A few dressed operators in place of all of T1 and T2: 8 electrons in 7 orbitals of the molecule O=C[SiH3] with its O–C–Si–H5 dihedral at 30°

The molecule CH₄OSi (SMILES O=C[SiH3]), turned about its C–Si bond so that the dihedral O–C–Si–H5 is 30° (from 121°). Bond lengths in Å: C–Si 1.92; Si–H5, Si–H6 1.46. We keep 8 electrons in 7 atom-centred combinations of RHF/6-31G* orbitals, and freeze the other 24. They are 1 = sp(O), 2 = sp(C→Si), 3 = sp(Si→C), 4 = sp(Si→H5), 5 = s(H5), 6 = sp(Si→H6), 7 = s(H6).

H = Σ h_pq E_pq + ½ Σ (pq|rs)(E_pq E_rs − δ_qr E_ps), where E_pq = a_p†a_q + b_p†b_q, and a and b annihilate up and down electrons. Our bounds are for this finite model, defined by these rounded integrals, with h_pq = h_qp, (pq|rs) = (qp|rs) = (rs|pq) and all others zero. Repulsion integrals under 5 were replaced by their mean field. All energies are in millihartree.
h11 = −2887, h22 = −2673, h33 = −2379, h44 = −2298, h55 = −2208, h66 = −2287, h77 = −2179, h12 = 39, h13 = −26, h14 = 3, h15 = −3, h16 = 2, h23 = −359, h24 = −16, h25 = 4, h26 = −5, h27 = −2, h34 = −141, h35 = −24, h36 = −127, h37 = −13, h45 = −318, h46 = −115, h47 = −9, h56 = −9, h57 = −11, h67 = −326
(11|11) = 885, (11|22) = 294, (11|33) = 204, (11|44) = 170, (11|55) = 161, (11|66) = 164, (11|77) = 141, (22|22) = 787, (22|33) = 390, (22|44) = 283, (22|55) = 219, (22|66) = 283, (22|77) = 217, (33|33) = 441, (33|44) = 380, (33|55) = 284, (33|66) = 381, (33|77) = 284, (44|44) = 475, (44|55) = 398, (44|66) = 389, (44|77) = 286, (55|55) = 793, (55|66) = 284, (55|77) = 213, (66|66) = 475, (66|77) = 399, (77|77) = 795
(23|23) = 18, (34|34) = 43, (36|36) = 44, (45|45) = 15, (46|46) = 46, (47|47) = 5, (56|56) = 5, (67|67) = 15
(11|12) = 5, (11|13) = 10, (11|24) = −6, (11|26) = −7, (11|34) = 20, (11|36) = 11, (22|23) = 29, (22|24) = −17, (22|26) = −19, (22|34) = 30, (22|36) = 28, (22|45) = −6, (22|46) = −15, (22|67) = −6, (33|13) = −6, (33|23) = 33, (33|34) = 26, (33|36) = 27, (44|13) = −6, (44|34) = 22, (44|36) = −8, (44|45) = 24, (44|46) = 28, (55|34) = 21, (55|35) = −15, (55|36) = −14, (55|45) = 16, (55|46) = 22, (55|47) = 5, (55|56) = −22, (55|67) = −9, (66|13) = −6, (66|23) = 5, (66|34) = −8, (66|35) = 5, (66|36) = 23, (66|45) = −5, (66|46) = 27, (66|56) = 5, (66|67) = 24, (77|34) = −15, (77|36) = 20, (77|37) = −16, (77|45) = −8, (77|46) = 22, (77|47) = −21, (77|56) = 5, (77|67) = 16
(23|34) = 7, (23|36) = 8, (23|46) = −8, (24|34) = −5, (24|36) = −5, (26|34) = −6, (34|45) = 5, (34|46) = −5, (34|56) = −5, (34|67) = −6, (36|45) = −6, (36|46) = −5, (36|47) = −5, (36|67) = 5, (45|46) = 5, (46|47) = −5, (46|56) = −5, (46|67) = 5

Can we bound the energy E of the lowest singlet to within 0.5 with a few well-chosen sums of cubic operators? The variational 2-RDM (two-electron reduced density matrix) lower bound, or bootstrap, is a semidefinite program. Its unknowns are the one- and two-body moments (expectation values), and it minimizes ⟨H⟩ under conditions that the true state meets. The moments that it finds, the minimizer, need not be those of any state. They can be taken real, and averaged over spin rotations. We start with the sum rules ⟨N⟩ = 8, ⟨E_pq N⟩ = 8⟨E_pq⟩ and ⟨S²⟩ = 0, and with ⟨O†O⟩ ≥ 0 for every O that removes two electrons (the P condition), adds two (Q) or moves one (G). The three-index conditions T1 and T2 are large, so we impose them only on a few chosen operators, such as eigenvectors of their matrices at the current minimizer. Each can give a separate inequality, or a row of a small matrix, which covers their combinations too. At each step we try further conditions, shortlist them by their results, and from that list keep the cheapest that meets the target, or else the cheapest that gains at least half as much as the best.

For orbital 1, say, α1 = a1†a1, β1 = b1†b1, α1′ = 1 − α1, and S1 is its spin. A configuration lists the number of electrons in each orbital. The upper bound comes from a trial state, here the lowest singlet eigenvector, at −13632.43. Its main configurations, with their weights rounded down, are 2111111 17.6%, 2201111 12.5%, 2111102 8.0%, 2110211 8.0%, 2201102 5.6%, 2200211 5.6%. Numbers are computed in floating point unless they are called proved. Proved bounds are rounded outwards. Unproved energies and gains can be off by 1 in their last digit, as we round them so that they add up. Working uses the printed numbers, an expectation value given without working uses the unrounded moments, and a 0 may be a small number rounded.

Step 1. P, Q and G give −13635.26, which leaves a gap of 2.83. We show a few of the moments, rounded, in units of 10⁻⁴. We mostly pick ones that differ a lot from the trial state's, or that a test below depends on.
moment | meaning | trial state | minimizer
S2·S5 | spin correlation of sp(C→Si) and s(H5) | 40 | 96
S3·S4 | spin correlation of sp(Si→C) and sp(Si→H5) | 57 | 119
S3·S6 | spin correlation of sp(Si→C) and sp(Si→H6) | 66 | 125
S3·S7 | spin correlation of sp(Si→C) and s(H6) | −77 | −131
S6·S7 | spin correlation of sp(Si→H6) and s(H6) | −4326 | −4349
E43 | an electron from sp(Si→C) to sp(Si→H5) | 659 | 661
E64 | an electron from sp(Si→H5) to sp(Si→H6) | 578 | 583
Against the trial state, the minimizer changes the terms of H that move no electrons by −3.32. Among the others, it saves most on moving an electron from sp(Si→H5) to sp(Si→H6) (−0.36), then an electron from sp(Si→C) to sp(Si→H5) (−0.28), then an electron from sp(Si→C) to sp(Si→H6) (−0.27).

Erdahl's T1 condition is ⟨O†O + OO†⟩ ≥ 0 for any sum O of products of three annihilators. The three-body terms cancel. T2 is like T1, but for products of a creator followed by two annihilators.
We count one eigenvector for each spin multiplet, and mark the quartets with a star. T1's lowest eigenvalues are −38, −30, −28, −28, −26, −25, −21, −20, −19. T2's lowest eigenvalues are −55, −50, −49, −48, −46, −42, −41, −40, −38. The lowest eigenvector of T2 begins 0.18 a3†a6b3 − 0.16 a3†a4b3 − 0.16 a4†a6b4 + 0.16 a3†a6b2 − 0.16 a6†b6a4. These terms carry 13% of its weight, and on their own give ⟨O†O + OO†⟩ = 361, so the small terms are what makes it negative.

To find the numbered tests, we scan thousands of simple three-index inequalities at the minimizer, and pick a few that it breaks, favouring short ones with a large estimated gain.

(1) This tests the amplitude for moving two electrons from sp(Si→C) and sp(Si→H5) to s(H5) and sp(Si→H6) with the T1 operators u = a5a6a7, v = a3a6a7 and w = a3a4a7, writing (u,v) for ⟨u†v + vu†⟩.
(u,u) = ⟨α5α6α7 + α5′α6′α7′⟩ = ⟨1 − α5 − α6 − α7 + α5α6 + α5α7 + α6α7⟩ = 10000 − 5562 − 4447 − 5557 + 2463 + 3094 + 23 = 14
(v,v) = ⟨α3α6α7 + α3′α6′α7′⟩ = ⟨1 − α3 − α6 − α7 + α3α6 + α3α7 + α6α7⟩ = 10000 − 3607 − 4447 − 5557 + 1625 + 1973 + 23 = 10
(w,w) = ⟨α3α4α7 + α3′α4′α7′⟩ = ⟨1 − α3 − α4 − α7 + α3α4 + α3α7 + α4α7⟩ = 10000 − 3607 − 4445 − 5557 + 1621 + 1973 + 2459 = 2444
(u,v) = ⟨−a5†a3 + a5†a3α6 + a5†a3α7⟩ = −13 + (−5) + 13 = −5
(u,w) = ⟨a5†a6†a4a3⟩ = −162
(v,w) = ⟨−a6†a4 + a6†a4α3 + a6†a4α7⟩ = −292 + 59 + 148 = −85
For O = 11u + 9v + w, (O,O) = 121(14) + 81(10) + 2444 + 198(−5) + 22(−162) + 18(−85) = −1136, which is impossible. The trial state gives 471. Mixing in 1136/1607 ≈ 71% of the trial state would repair it, so alone it can close at most that much of the gap.

T2′ extends T2 by letting each of its two squares add its own single annihilators, on any of the same orbitals, to O. Three sets in braces give the orbitals for each of O's three factors. Eigenvectors halfway to the trial state are taken at the mean of its moments and the minimizer's.
A condition's cost is its number of Lagrange multipliers: one for an equation or inequality, and r(r + 1)/2 for each spin block with r rows, which makes 3724 for P, Q and G. Its gain is the rise in the bound when we add it and solve again.
condition | cost | gain
lowest T1 eigenvector | 1 | 0.41
(1) alone | 1 | 0.06
7 lowest T1 eigenvectors as separate inequalities | 7 | 0.90
7 lowest T2 eigenvectors as separate inequalities | 7 | 0.70
7 lowest T1 eigenvectors as one matrix | 28 | 1.01
7 lowest T2 eigenvectors as one matrix | 28 | 0.76
7 lowest T2 eigenvectors halfway to the trial state as one matrix | 28 | 1.40
14 lowest T1 eigenvectors as one matrix | 92 | 1.12
T2 on {3,4}†{7}{2,5,6} | 99 | 0.03
14 lowest T2 eigenvectors as one matrix | 105 | 0.96
T2′ on the commutators [H, a_p] | 231 | 0.00
We keep the 7 lowest T1 eigenvectors as separate inequalities, and the gap falls to 1.93.

Step 2.
moment | meaning | trial state | minimizer
S2·S5 | spin correlation of sp(C→Si) and s(H5) | 40 | 70
S2·S6 | spin correlation of sp(C→Si) and sp(Si→H6) | −76 | −100
S3·S4 | spin correlation of sp(Si→C) and sp(Si→H5) | 57 | 87
S6·S7 | spin correlation of sp(Si→H6) and s(H6) | −4326 | −4345
E64² | a pair from sp(Si→H5) to sp(Si→H6) | −30 | −76

T1's lowest eigenvalues are −14, −13, −12, −11, −11, −10, −9.4, −8.8, −8.3. T2's lowest eigenvalues are −23, −22, −21, −20, −20, −19, −19, −18, −18. The lowest eigenvector of T2 begins 0.22 a2†a5b2 + 0.18 a2†a7b2 − 0.17 a2†a6b3 − 0.16 b2†b7b6 − 0.15 a2†b5a2. These terms carry 16% of its weight, and on their own give ⟨O†O + OO†⟩ = 290.

(2) This tests the amplitude for moving two electrons from sp(Si→C) and sp(Si→H5) to sp(C→Si) and sp(Si→H6) with the T1 operators u = a2a6a7, v = a4a6a7 and w = a3a4a7.
(u,u) = ⟨α2α6α7 + α2′α6′α7′⟩ = ⟨1 − α2 − α6 − α7 + α2α6 + α2α7 + α6α7⟩ = 9
(v,v) = ⟨α4α6α7 + α4′α6′α7′⟩ = ⟨1 − α4 − α6 − α7 + α4α6 + α4α7 + α6α7⟩ = 8
(w,w) = ⟨α3α4α7 + α3′α4′α7′⟩ = ⟨1 − α3 − α4 − α7 + α3α4 + α3α7 + α4α7⟩ = 2441
(u,v) = ⟨−a4†a2 + a4†a2α6 + a4†a2α7⟩ = −6
(u,w) = ⟨a2†a6†a4a3⟩ = 121
(v,w) = ⟨a6†a3 − a6†a3α4 − a6†a3α7⟩ = 31
For O = 18u + 13v − w, (O,O) = 324(9) + 169(8) + 2441 + 468(−6) − 36(121) − 26(31) = −1261, which is impossible. The trial state gives 1163.

To search for good orbitals for a type of condition, we estimate the gains of many choices, solve with up to three of the most promising, and list the best. Other candidates may just take the orbitals of a numbered test. In all we solve with 11 conditions, and list 10.
condition | cost | gain
(2) with any coefficients | 6 | 0.02
7 lowest T1 eigenvectors as separate inequalities | 7 | 0.37
7 lowest T2 eigenvectors as separate inequalities | 7 | 0.46
7 lowest T1 eigenvectors as one matrix | 28 | 0.42
7 lowest T1 eigenvectors halfway to the trial state as one matrix | 28 | 0.51
7 lowest T2 eigenvectors as one matrix | 28 | 0.52
7 lowest T2 eigenvectors halfway to the trial state as one matrix | 28 | 0.64
T1 on {7}{4,7}{2,5,6,7} | 61 | 0.04
14 lowest T2 eigenvectors as one matrix | 92 | 0.63
7 lowest T1 eigenvectors in one matrix with those kept | 105 | 0.61
We keep the 7 lowest T2 eigenvectors as separate inequalities, and the gap falls to 1.47.

Step 3.
moment | meaning | trial state | minimizer
S2·S7 | spin correlation of sp(C→Si) and s(H6) | 51 | 60
S3·S6 | spin correlation of sp(Si→C) and sp(Si→H6) | 66 | 77
S3·S7 | spin correlation of sp(Si→C) and s(H6) | −77 | −86
E64 | an electron from sp(Si→H5) to sp(Si→H6) | 578 | 582
E64² | a pair from sp(Si→H5) to sp(Si→H6) | −30 | −70

T1's lowest eigenvalues are −11, −10, −9.9, −9.4, −8.9, −8.0, −7.0, −6.6, −6.2. T2's lowest eigenvalues are −18, −17, −16, −16, −15, −14, −14, −13, −13. The lowest eigenvector of T2 begins 0.26 b4†b3b2 − 0.26 b5†b7b6 − 0.17 a5†a7b6 − 0.16 a7†b6a5 + 0.15 b2†b5b4. These terms carry 21% of its weight, and on their own give ⟨O†O + OO†⟩ = 143.

We solve with 11 conditions, and list 10.
condition | cost | gain
lowest T2 eigenvector | 1 | 0.19
7 lowest T1 eigenvectors as separate inequalities | 7 | 0.38
7 lowest T2 eigenvectors as separate inequalities | 7 | 0.30
7 lowest T1 eigenvectors as one matrix | 28 | 0.43
7 lowest T1 eigenvectors halfway to the trial state as one matrix | 28 | 0.48
7 lowest T2 eigenvectors as one matrix | 28 | 0.37
T1 on {6}{3,6,7}{4,6,7} | 61 | 0.01
7 lowest T1 eigenvectors in one matrix with those kept | 105 | 0.49
7 lowest T2 eigenvectors in one matrix with those kept | 105 | 0.47
T2′ on the commutators [H, a_p] | 231 | 0.00
We keep the 7 lowest T1 eigenvectors as separate inequalities, and the gap falls to 1.09.

Step 4.
moment | meaning | trial state | minimizer
S3·S4 | spin correlation of sp(Si→C) and sp(Si→H5) | 57 | 65
S3·S6 | spin correlation of sp(Si→C) and sp(Si→H6) | 66 | 77
S3·S7 | spin correlation of sp(Si→C) and s(H6) | −77 | −86
E63 | an electron from sp(Si→C) to sp(Si→H6) | 597 | 607
E64² | a pair from sp(Si→H5) to sp(Si→H6) | −30 | −55
Against the trial state, the minimizer changes the terms of H that move no electrons by −1.33. Among the others, it saves most on moving an electron from sp(Si→C) to sp(Si→H6) (−0.14), then a pair from sp(Si→H5) to sp(Si→H6) (−0.12), then an electron from sp(Si→C) to sp(Si→H5) (−0.11).

T1's lowest eigenvalues are −9.4, −8.1, −7.6, −7.1, −6.7, −6.2, −5.6, −5.3, −4.7. T2's lowest eigenvalues are −14, −13, −13, −12, −11, −11, −11, −10, −10. The lowest eigenvector of T2 begins 0.28 b4†b7b6 − 0.19 a6†b7a4 + 0.18 a2†b7a7 − 0.18 a6†b7a3 + 0.17 b3†b7b6. These terms carry 21% of its weight, and on their own give ⟨O†O + OO†⟩ = 212.

condition | cost | gain
lowest T2 eigenvector | 1 | 0.09
7 lowest T1 eigenvectors as separate inequalities | 7 | 0.18
7 lowest T2 eigenvectors as separate inequalities | 7 | 0.16
14 lowest T1 eigenvectors as separate inequalities | 14 | 0.21
7 lowest T1 eigenvectors as one matrix | 28 | 0.21
7 lowest T2 eigenvectors as one matrix | 28 | 0.19
7 lowest T2 eigenvectors in one matrix with those kept | 105 | 0.26
7 lowest T1 eigenvectors in one matrix with those kept | 231 | 0.30
We keep the 7 lowest T1 eigenvectors as separate inequalities, and the gap falls to 0.91.

Step 5.
moment | meaning | trial state | minimizer
S2·S6 | spin correlation of sp(C→Si) and sp(Si→H6) | −76 | −95
S2·S7 | spin correlation of sp(C→Si) and s(H6) | 51 | 68
S3·S6 | spin correlation of sp(Si→C) and sp(Si→H6) | 66 | 84
E42 | an electron from sp(C→Si) to sp(Si→H5) | 232 | 238
E64² | a pair from sp(Si→H5) to sp(Si→H6) | −30 | −52

T1's lowest eigenvalues are −6.3, −5.4, −4.8, −4.6, −4.1, −3.6, −3.3, −3.0, −2.7*. T2's lowest eigenvalues are −9.4, −9.0, −8.4, −8.2, −7.3, −6.9, −6.8, −6.3, −6.0. The lowest eigenvector of T2 begins 0.35 b5†b3b2 + 0.27 a5†b3a2 + 0.18 b7†b3b2 + 0.18 a2†a5b2 + 0.18 a3†a6b3. These terms carry 29% of its weight, and on their own give ⟨O†O + OO†⟩ = 369.

condition | cost | gain
lowest T1 eigenvector | 1 | 0.03
lowest T2 eigenvector | 1 | 0.04
7 lowest T1 eigenvectors as separate inequalities | 7 | 0.08
7 lowest T2 eigenvectors as separate inequalities | 7 | 0.08
7 lowest T1 eigenvectors as one matrix | 28 | 0.10
7 lowest T2 eigenvectors as one matrix | 28 | 0.09
7 lowest T2 eigenvectors in one matrix with those kept | 105 | 0.14
7 lowest T1 eigenvectors in one matrix with those kept | 406 | 0.26
We keep the 7 lowest T2 eigenvectors in one matrix with those kept, and the gap falls to 0.77.

Step 6.
moment | meaning | trial state | minimizer
S2·S6 | spin correlation of sp(C→Si) and sp(Si→H6) | −76 | −89
S3·S6 | spin correlation of sp(Si→C) and sp(Si→H6) | 66 | 79
S3·S7 | spin correlation of sp(Si→C) and s(H6) | −77 | −90
E64 | an electron from sp(Si→H5) to sp(Si→H6) | 578 | 581
E64² | a pair from sp(Si→H5) to sp(Si→H6) | −30 | −48

T1's lowest eigenvalues are −4.3, −4.0, −3.4, −3.1, −2.9, −2.7, −2.6, −2.2, −2.0*. T2's lowest eigenvalues are −7.1, −6.5, −6.2, −5.7, −5.5, −5.3, −5.0, −4.9, −4.8. The lowest eigenvector of T2 begins 0.36 b7†b5b4 − 0.32 b2†b5b4 − 0.20 a2†a5b4 + 0.19 a7†a5b4 − 0.18 b4†b4b3. These terms carry 34% of its weight, and on their own give ⟨O†O + OO†⟩ = 353.

condition | cost | gain
lowest T2 eigenvector | 1 | 0.04
7 lowest T1 eigenvectors as separate inequalities | 7 | 0.08
7 lowest T2 eigenvectors as separate inequalities | 7 | 0.09
7 lowest T1 eigenvectors as one matrix | 28 | 0.09
7 lowest T1 eigenvectors halfway to the trial state as one matrix | 28 | 0.11
7 lowest T2 eigenvectors as one matrix | 28 | 0.10
7 lowest T2 eigenvectors in one matrix with those kept | 231 | 0.14
7 lowest T1 eigenvectors in one matrix with those kept | 406 | 0.23
We keep the 7 lowest T2 eigenvectors in one matrix with those kept, and the gap falls to 0.63.

We stop here, at our limit of six steps.

These six additions cost 364, and fall short of the target. Leaving out each addition in turn would lose 0.00, 0.00, 0.11, 0.11, 0.00 and 0.14. For comparison, P, Q and G would leave 0.28 with all of T1 at a cost of 6958, or 0.01 with all of T2′ at a cost of 74781.

For the conditions that we kept, the Lagrange multipliers write H as a constant plus terms with nonnegative expectation values (a sum-of-squares certificate, too long to print). Rounding them and the trial state, checking in exact arithmetic and rounding the result outwards proves −13633.06 ≤ E ≤ −13632.42.
Evaluating the certificate in the trial state shows where the remaining gap is, rounded so as to add up: 0.06 in P, 0.08 in Q, 0.13 in G, 0.08 in step 3's addition, 0.07 in step 4's addition and 0.21 in step 6's addition. The other conditions have under 0.01 each.